Sharing out the kinetic energy in H₄³⁺ as a piece of the triangular lattice

Nuclei 1–4, each of charge 1, are fixed in the xy plane at (0,1), (1,0), (3,0) and (4,1), with x in units of 0.6 and y in units of 0.6√3. An electron in ℝ³, at distances r₁, …, r₄ from them, has H = −½Δ − 1/r₁ − 1/r₂ − 1/r₃ − 1/r₄ in atomic units. How well do fragments of fewer than 4 nuclei bound its ground energy E from below?

Bounds are rounded outwards (lower ones down, upper ones up). Gaps, and the percentages of them closed, come from the printed bounds.

The point group C₂v makes the sites within {1,4} and {2,3} equivalent. The distances are
site | to 1 | to 2 | to 3 | to 4
1 | 0 | 1.2 | 2.08 | 2.4
2 | 1.2 | 0 | 1.2 | 2.08

If H is an average of Hamiltonians with charges on fewer sites, E is at least the average of their ground energies, since H's ground state is a trial state for each of these fragments. If each fragment's weight is shared among its images under C₂v, it's enough to match the total charges 2 on {1,4} and 2 on {2,3}. Single atoms do best with charge 4 each and the weights 1/2 and 1/2, which gives E ≥ −8. For more sites, a search with linear programs picks weights, and charges in steps of 0.25. Pairs are certified in spheroidal coordinates, larger fragments by Birman–Schwinger.

With nearest-neighbour pairs:
−½Δ − 2/r₁ − 2/r₂ (sites 1.2 apart) ≥ −4.053, weight 1
Its images average to H, so E ≥ −4.053.

With all pairs:
−½Δ − 2/r₁ − 2/r₃ (sites 2.08 apart) ≥ −3.131, weight 1
Its images average to H, so E ≥ −3.131.

With triples:
−½Δ − 1.25/r₁ − 1/r₂ − 1.5/r₃ (sites 1.2, 2.08, 1.2 apart) ≥ −2.823, weight 1/2
−½Δ − 1/r₁ − 1.5/r₂ − 1.75/r₄ (sites 1.2, 2.4, 2.08 apart) ≥ −2.955, weight 1/2
The charges add up: (1/2)(1.25) + (1/2)(2.75) = 2 on {1,4}; (1/2)(2.5) + (1/2)(1.5) = 2 on {2,3}. So E ≥ −(1/2)(2.823) − (1/2)(2.955) ≥ −2.889.

All 4 nuclei together, with 14 Sturmian shells each, give −2.7142 ≤ E ≤ −2.7122 in 1.9 s. Gaps are measured from −2.7122.
fragments | site sets tried | lower | gap/(−E) | previous gap closed | added time
atoms | 2 | −8 | 195% | – | –
nearest-neighbour pairs | 2 | −4.053 | 49% | 75% | 50 ms
all pairs | 4 | −3.131 | 15% | 69% | 0.1 s
triples | 2 | −2.889 | 6.5% | 58% | 7.6 s

By weight, the chosen pairs are 2.08 apart, against 1.69 over all 6 pairs. Searching again without one pair and its equivalents takes −3.131 to −3.500 for {1,3}. The pair bound lets each fragment choose its own state, with these uncertified moments:
state | ⟨−½Δ⟩ | ⟨1/r⟩ at 1,4 | ⟨1/r⟩ at 2,3
{1,3}, charges 2, 2 | 1.75 | 1.22 | 1.22
all 4 | 0.97 | 0.747 | 1.09
On average they pay 1.75 of kinetic energy for 4.88 of attraction, where the real state pays 0.97 for 3.7.

The nuclei repel by at least 3.878, so the −4.053 from nearest-neighbour pairs, unlike the atoms' bound, puts this geometry above −0.5, the energy of hydrogen and 3 distant bare nuclei.